Building a superpotential for the Lorentzian-screened Coulomb potential, one function at a time

In the continuum in three dimensions, H = −½∇² + V(r) in atomic units, with V(r) = −1/(r(1 + 0.0005r²)). Bound the lowest level E with ℓ = 0 and with ℓ = 1 by factorizing H. Errors are relative to the binding energy.

Bounds are rounded outwards (lower ones down, upper ones up). Errors come from the printed numbers, unless stated otherwise; those marked "under" are worst cases, rounded up.

For ℓ = 0 and any φ(r), let A = d/dr − 1/r + φ. On reduced radial functions H = ½A†A + L, where L = V + ½(φ′ + 2φ/r − φ²), so E ≥ inf L (Barta), as A†A ≥ 0. If the solution of Au = 0 has a finite norm and energy, it gives the upper bound ⟨L⟩. Maximizing inf L is a convex problem. Of 27 candidate terms, each step adds the one that does best and can be rounded and proved in interval arithmetic, with near ties going to the shorter formula. A few of the others, picked by rank, are compared with it, using unrounded and uncertified optima. The tables give each step's bounds, L at a few radii, and the time to round and prove the lower bound. Errors are measured from the middle of the node count's interval.

1. Alone, a constant leaves an error of 0.15%. Using 1/(5 + r) instead would make it 110 times as large, and using e^(−0.2r) instead would make it 130 times as large. With φ = 1, L = 1/r − 0.5 − 1/(r(1 + 0.0005r²)) ≥ −0.5, tightest at r = 0 and ∞. Here u = r exp(−r).
2. Adding 1/(5 + r) removes 55% of the error. That gain would be 97% as large with e^(−0.2r), 29% with 1/r and under 1% with r e^(−r). With φ = 0.9995 + 0.006/(5 + r), L = 0.9995/r − 0.499500125 − 1/(r(1 + 0.0005r²)) + 0.006/(r(5 + r)) − 0.005997/(5 + r) − 0.003018/(5 + r)² ≥ −0.49959, tightest at r ≈ 0.98. Here u = r (5 + r)^(−0.006) exp(−0.9995r).
3. Adding r/(25 + r²) removes 91% of the error. That gain would be 98% as large with r e^(−0.04r²), 80% with e^(−0.2r) and under 1% with 1/r. With φ = 0.998 + 0.0101/(5 + r) + 0.0204r/(25 + r²), L = 0.998/r − 0.498002 − 1/(r(1 + 0.0005r²)) + 0.0101/(r(5 + r)) − 0.0100798/(5 + r) + 0.0306/(25 + r²) − 0.0203592r/(25 + r²) − 0.005101005/(5 + r)² − 0.00020604r/((5 + r)(25 + r²)) − 0.02060808r²/(25 + r²)² ≥ −0.499284, tightest at r ≈ 0.44 and 1.6.
4. Adding e^(−0.2r) removes 44% of the error. That gain would be 98% as large with r e^(−0.04r²). With φ = 0.9992 + 0.04/(5 + r) + 0.012r/(25 + r²) − 0.007122e^(−0.2r), φ′ = −0.04/(5 + r)² − 0.012(5 + r)(r − 5)/(25 + r²)² + 0.0014244e^(−0.2r) and L ≥ −0.49927, tightest at r ≈ 0.59 and 2.3.
5. Adding r e^(−0.5r) removes 96% of the error. That gain would be 98% as large with e^(−0.5r). With φ = 0.9992 + 0.124/(5 + r) − 0.00782r/(25 + r²) − 0.023995e^(−0.2r) + 0.0009516r e^(−0.5r), φ′ = −0.124/(5 + r)² + 0.00782(5 + r)(r − 5)/(25 + r²)² + 0.004799e^(−0.2r) + 0.0004758(2 − r)e^(−0.5r) and L ≥ −0.49925287, tightest at r ≈ 0.42, 1.4 and 3.5.

A validated node count gives −0.499252233 < E < −0.499252232.
step | lower | error | upper | error | L(0.2) | L(0.66) | L(1.3) | L(2.4) | L(5) | time
1 | −0.5 | 0.15% | −0.49925186 | 0.000075% | −0.49990 | −0.49967 | −0.49935 | −0.49880 | −0.49753 | 5 ms
2 | −0.49959 | 0.068% | −0.49925204 | 0.000039% | −0.49740 | −0.49948 | −0.49953 | −0.49904 | −0.49764 | 40 ms
3 | −0.499284 | 0.0064% | −0.499252206 | 5.3×10⁻⁶% | −0.499260 | −0.499279 | −0.499282 | −0.499247 | −0.498422 | 50 ms
4 | −0.49927 | 0.0036% | −0.4992522285 | 8.0×10⁻⁷% | −0.499135 | −0.499269 | −0.499257 | −0.499269 | −0.498894 | 80 ms
5 | −0.49925287 | 0.00013% | −0.4992522324 | under 2×10⁻⁷% | −0.49924863 | −0.49925251 | −0.49925283 | −0.49925205 | −0.4992346 | 0.1 s

Refitting without one term multiplies the final unrounded error by 180 (a constant), 36 (1/(5 + r)), 11 (r/(25 + r²)), 35 (e^(−0.2r)) and 27 (r e^(−0.5r)).

For ℓ = 1, L = V + ½(φ′ + 4φ/r − φ²).

1. Alone, a constant leaves an error of 2.0%. Using 1/(20 + r) instead would make it 4.5 times as large, and using e^(−0.05r) instead would make it 5.4 times as large. With φ = 0.5, L = 1/r − 0.125 − 1/(r(1 + 0.0005r²)) ≥ −0.125, tightest at r = 0 and ∞. Here u = r² exp(−0.5r).
2. Adding 1/(20 + r) removes 73% of the error. That gain would be 98% as large with e^(−0.05r). With φ = 0.496 + 0.2/(20 + r), L = 0.992/r − 0.123008 − 1/(r(1 + 0.0005r²)) + 0.4/(r(20 + r)) − 0.0992/(20 + r) − 0.12/(20 + r)² ≥ −0.12321, tightest at r ≈ 4.1. Here u = r² (20 + r)^(−0.2) exp(−0.496r).
3. Adding r/(400 + r²) removes 97% of the error. That gain would be 99% as large with r e^(−0.0025r²). With φ = 0.48 + 0.404/(20 + r) + 0.72r/(400 + r²), L = 0.96/r − 0.1152 − 1/(r(1 + 0.0005r²)) + 0.808/(r(20 + r)) − 0.19392/(20 + r) + 1.8/(400 + r²) − 0.3456r/(400 + r²) − 0.283608/(20 + r)² − 0.29088r/((20 + r)(400 + r²)) − 0.9792r²/(400 + r²)² ≥ −0.122586, tightest at r ≈ 2.0 and 6.1.

A validated node count gives −0.122563448 < E < −0.122563447.
step | lower | error | upper | error | L(1) | L(2.8) | L(4.6) | L(7.2) | L(10) | time
1 | −0.125 | 2.0% | −0.122550 | 0.011% | −0.1245 | −0.1236 | −0.1227 | −0.1215 | −0.1202 | 5 ms
2 | −0.12321 | 0.53% | −0.1225598 | 0.0030% | −0.11646 | −0.12279 | −0.12317 | −0.12238 | −0.12115 | 20 ms
3 | −0.122586 | 0.018% | −0.122563378 | 0.000057% | −0.122515 | −0.122578 | −0.122578 | −0.122576 | −0.122421 | 60 ms

At step 3 the dual optimum (uncertified), the lowest-energy distribution that these terms can't rule out, puts probabilities 0.246 and 0.754 at r ≈ 2.01 and 5.82. Its ⟨r⟩ ≈ 4.88 and ⟨V⟩ ≈ −0.250 compare with the true 4.95 and −0.250.

These factorizations alone put the excitation energy between 0.376666 and 0.376690.